The order of the low levels of LiH₃⁴⁺ (centred triangle, R = 2.5 bohr)

Two electrons move in the continuum around fixed nuclei: H(1), H(2) and H(3) form an equilateral triangle, at a distance R from Li at its centre, where R = 2.5. In atomic units Ĥ = h₁ + h₂ + 1/r₁₂, with h = −∇²/2 − 3/r_Li − 1/r_H(1) − 1/r_H(2) − 1/r_H(3). Energies omit the nuclear repulsion, 3·3/2.5 + 3·1/4.33 ≈ 4.293. The point group is D3h, with Li at (0, 0, 0), H(1) at (2.50, 0, 0), H(2) at (−1.25, 2.17, 0) and H(3) at (−1.25, −2.17, 0). Levels are numbered 1¹A₁′, 2¹A₁′, … in each sector. How much of their order can be proved?

Bounds are rounded outwards (lower ones down, upper ones up). Gaps come from the printed numbers.

The states of h below −0.76 are counted by the eigenvalues above 1 of its Birman–Schwinger kernel. Expanding that in 2024 Sturmians, with a bound on the rest, shows that eigenvalue number 33 is at most 0.984, so there are only 32: 7×a₁′ + 7×e′ + 4×a₂″ + 3×e″ + a₂′. Gaussian orbitals |i⟩ approximate those, and 2×a₁′ + 2×e′ + a₂″ more allow for correlation. Bounds on their residuals prove h ≥ Σ eᵢ|i⟩⟨i| − 0.76(1 − P), where P projects on all 39. These are the main ones used below, with their radius about the centre of charge, their mean inverse distance from each kind of centre (which shows where they sit) and their e:

orbital | √⟨r²⟩ | ⟨1/r_Li⟩ | ⟨1/r_H(1)⟩ | e
1a₁′ | 0.576 | 3.00 | 0.40 | −5.710
1e′ | 1.89 | 0.70 | 0.47 | −2.418
2a₁′ | 2.11 | 0.73 | 0.47 | −2.379
1a₂″ | 1.66 | 0.81 | 0.37 | −2.217
2e′ | 2.5 | 0.54 | 0.50 | −1.777
3a₁′ | 2.6 | 0.56 | 0.48 | −1.640
1e″ | 2.7 | 0.44 | 0.34 | −1.452
3e′ | 3.0 | 0.47 | 0.35 | −1.420
4a₁′ | 3.4 | 0.45 | 0.30 | −1.313
2a₂″ | 3.3 | 0.46 | 0.29 | −1.299

Without repulsion a configuration has its bare energy, the sum of its e. A state with an electron outside P is only known to lie above −5.710 − 0.76 = −6.470, a ceiling on every bound from these orbitals. Bazley's projection restores part of the repulsion: by Cauchy–Schwarz, 1/r₁₂ is at least the operator that is (Q r₁₂ Q)⁻¹ on a set Q of configurations and 0 elsewhere, so that replacement lowers every level. Here Q holds all 1521 products, and the true Ĥ in the same space gives upper bounds (43 s). Each gap is relative to the level's distance below the one-electron ion at −5.700.

level | leading configuration (uncertified) | its bare energy | lower | upper | gap
1¹A₁′ | (1a₁′)² 96% | −5.710 − 5.710 = −11.420 | −9.839 | −9.668 | 4.3%
1³A₁′ | 1a₁′ 2a₁′ 96% | −5.710 − 2.379 = −8.089 | −7.571 | −7.551 | 1.1%
1³E′ | 1a₁′ 1e′ 92% | −5.710 − 2.418 = −8.128 | −7.556 | −7.535 | 1.1%
1¹E′ | 1a₁′ 1e′ 88% | −5.710 − 2.418 = −8.128 | −7.530 | −7.502 | 1.6%
2¹A₁′ | 1a₁′ 2a₁′ 88% | −5.710 − 2.379 = −8.089 | −7.512 | −7.471 | 2.3%
1³A₂″ | 1a₁′ 1a₂″ 94% | −5.710 − 2.217 = −7.927 | −7.278 | −7.252 | 1.7%
1¹A₂″ | 1a₁′ 1a₂″ 89% | −5.710 − 2.217 = −7.927 | −7.233 | −7.193 | 2.7%
2³E′ | 1a₁′ 2e′ 89% | −5.710 − 1.777 = −7.487 | −7.009 | −6.977 | 2.5%
2¹E′ | 1a₁′ 2e′ 81% | −5.710 − 1.777 = −7.487 | −6.989 | −6.950 | 3.1%
2³A₁′ | 1a₁′ 3a₁′ 93% | −5.710 − 1.640 = −7.350 | −6.905 | −6.877 | 2.4%
3¹A₁′ | 1a₁′ 3a₁′ 80% | −5.710 − 1.640 = −7.350 | −6.874 | −6.831 | 3.8%
1³E″ | 1a₁′ 1e″ 94% | −5.710 − 1.452 = −7.162 | −6.770 | −6.742 | 2.7%
1¹E″ | 1a₁′ 1e″ 93% | −5.710 − 1.452 = −7.162 | −6.769 | −6.741 | 2.7%
3³E′ | 1a₁′ 3e′ 84% | −5.710 − 1.420 = −7.130 | −6.728 | −6.700 | 2.8%
3¹E′ | 1a₁′ 3e′ 72% | −5.710 − 1.420 = −7.130 | −6.706 | −6.666 | 4.1%
3³A₁′ | 1a₁′ 4a₁′ 84% | −5.710 − 1.313 = −7.023 | −6.675 | −6.651 | 2.5%
4¹A₁′ | 1a₁′ 4a₁′ 67% | −5.710 − 1.313 = −7.023 | −6.650 | −6.610 | 4.4%
2³A₂″ | 1a₁′ 2a₂″ 83% | −5.710 − 1.299 = −7.009 | −6.629 | −6.603 | 2.9%
2¹A₂″ | 1a₁′ 2a₂″ 73% | −5.710 − 1.299 = −7.009 | −6.606 | −6.568 | 4.4%

The same calculation puts every other level at −6.563 or above, so exactly 6·1 + 4·2 + 5·3 + 4·6 = 53 states lie lower, counting each level's spin and spatial degeneracy. The proved order is 1¹A₁′ < {1³A₁′, 1³E′} < {1¹E′, 2¹A₁′} < 1³A₂″ < 1¹A₂″ < {2³E′, 2¹E′} < 2³A₁′ < 3¹A₁′ < {1³E″, 1¹E″} < {3³E′, 3¹E′, 3³A₁′} < {4¹A₁′, 2³A₂″, 2¹A₂″}, with chains of overlapping enclosures in braces. Within braces, 3³E′ lies below 3³A₁′; 4¹A₁′ lies below 2¹A₂″. Repulsion puts 1³A₁′ below 1¹E′, although 1a₁′ 2a₁′ starts 0.039 above 1a₁′ 1e′.

Separate Temple–Lehmann bounds with correlated Gaussians narrow 1¹A₁′ to [−9.68076378, −9.68075885], 1³A₁′ to [−7.553661, −7.553541] and 1³E′ to [−7.537202, −7.536891]. That sharpens the order to 1¹A₁′ < 1³A₁′ < 1³E′ < {1¹E′, 2¹A₁′} < 1³A₂″ < 1¹A₂″ < {2³E′, 2¹E′} < 2³A₁′ < 3¹A₁′ < {1³E″, 1¹E″} < {3³E′, 3¹E′, 3³A₁′} < {4¹A₁′, 2³A₂″, 2¹A₂″}. Within braces, 3³E′ lies below 3³A₁′; 4¹A₁′ lies below 2¹A₂″.

Where one configuration makes up at least half of both a triplet and a singlet of the same symmetry, the best of these enclosures test Hund's rule. The means are those of the pure configuration in each spin:

configuration | levels | ⟨r₁₂⟩ | ⟨1/r₁₂⟩ | singlet − triplet | lower level
1a₁′ 2a₁′ | 1³A₁′, 2¹A₁′ | 2.07, 2.04 | 0.559, 0.680 | [0.041541, 0.082661] | triplet
1a₁′ 1e′ | 1³E′, 1¹E′ | 1.86, 1.79 | 0.644, 0.730 | [0.006891, 0.035202] | triplet
1a₁′ 1a₂″ | 1³A₂″, 1¹A₂″ | 1.66, 1.56 | 0.721, 0.841 | [0.019, 0.085] | triplet
1a₁′ 2e′ | 2³E′, 2¹E′ | 2.42, 2.39 | 0.506, 0.551 | [−0.012, 0.059] | undecided
1a₁′ 3a₁′ | 2³A₁′, 3¹A₁′ | 2.52, 2.50 | 0.473, 0.532 | [0.003, 0.074] | triplet
1a₁′ 1e″ | 1³E″, 1¹E″ | 2.63, 2.63 | 0.436, 0.440 | [−0.027, 0.029] | undecided
1a₁′ 3e′ | 3³E′, 3¹E′ | 2.88, 2.86 | 0.441, 0.481 | [−0.006, 0.062] | undecided
1a₁′ 4a₁′ | 3³A₁′, 4¹A₁′ | 3.19, 3.18 | 0.392, 0.431 | [0.001, 0.065] | triplet
1a₁′ 2a₂″ | 2³A₂″, 2¹A₂″ | 3.16, 3.13 | 0.416, 0.466 | [−0.003, 0.061] | undecided